An image state above a dielectric film in a pressing field

A film of thickness d = 5 and permittivity 2 lies on a metal, so v = (1/12)/z + (2/9)Σ (−1/3)ⁿ⁻¹/(z + 5n) over n ≥ 1. In atomic units H = −½ d²/dz² + V on the continuum z > 0, with a hard wall at 0 and V = −v + 0.0002z. Enclose E, the second level.

Bounds are rounded outwards (lower ones down, upper ones up), and coefficients so as to raise the parabola. Gaps and percentages come from the printed numbers.

Near 0, v ≈ (1/12)/z + 0.03836, and far out v ≈ 0.25/z − 0.625/z². Since V ≥ −0.25/z, the Coulomb level with one node, n = 2, gives E ≥ −0.25²/(2·2²) = −1/128. V is concave in z², so it lies below the parabola −0.008257 + 0.000007289z² that touches at z = 30. Its frequency is ω = √0.000014578, so E ≤ −0.008257 + 3.5ω ≤ 0.005107.

Some values, each from the unrounded v:
z | z·v | V | parabola
0.8 | 0.109 | −0.137 | −0.00825
3 | 0.153 | −0.0503 | −0.00819
6 | 0.182 | −0.0292 | −0.00799
10 | 0.202 | −0.0182 | −0.00753
20 | 0.223 | −0.00713 | −0.00534
30 | 0.231 | −0.00170 | −0.00170
40 | 0.235 | 0.00212 | 0.00341
60 | 0.240 | 0.00800 | 0.0180
100 | 0.244 | 0.0176 | 0.0646

Temple's E ≥ ⟨H⟩ − variance/(ρ − ⟨H⟩) needs a floor ρ under all but two levels. Counting nodes in a staircase below V gives ρ = 0.00679.

Lehmann's and Ritz's bounds from z (1 + (α − 1/12)z)exp(−αz), with a geometric sequence of α chosen afresh in each row. The moments (uncertified) are Ritz's, and the variance is that of the mixture with the highest Temple bound. Gaps are relative to the last ⟨v⟩.
functions | first α | ratio | ⟨z⟩ | ⟨v⟩ | variance | lower | upper | gap/⟨v⟩ | seconds, given the α
2 | 0.12 | 1.3 | 27.9 | 0.0112 | 1.2e-6 | 0.00044 | 0.00064 | 0.016 | 0.03
3 | 0.089 | 1.3 | 25.5 | 0.0122 | 7.3e-7 | 0.000458 | 0.000486 | 0.0023 | 0.02
4 | 0.08 | 1.2 | 25.1 | 0.0124 | 4.1e-7 | 0.0004617 | 0.0004706 | 7.2e-4 | 0.03
6 | 0.1 | 1.2 | 25.1 | 0.0123 | 6.6e-9 | 0.00046578 | 0.00046606 | 2.3e-5 | 0.03
9 | 0.09 | 1.2 | 25.1 | 0.0123 | 2.1e-10 | 0.000465991 | 0.000466013 | 1.8e-6 | 0.05
13 | 0.06 | 1.2 | 25.1 | 0.0123 | 6.1e-13 | 0.000466009750 | 0.000466009841 | 7.4e-9 | 0.06

So 0.000466009750 ≤ E ≤ 0.000466009841. Half of the variance comes from z < 47 with two functions, and from z < 47 with 13. Relative to ⟨v⟩, the earlier lower bound falls short of the best upper one by 67% (Coulomb).

Varying the pressing field:
the pressing field | parabola | lower | upper
0.00007 | 0.00074 | −0.003025 | −0.003024
0.00014 | 0.00321 | −0.001083 | −0.001082
0.0002 | 0.005107 | 0.000466 | 0.000467
0.00028 | 0.007456 | 0.002412 | 0.002413
0.00056 | 0.01464 | 0.008533 | 0.008534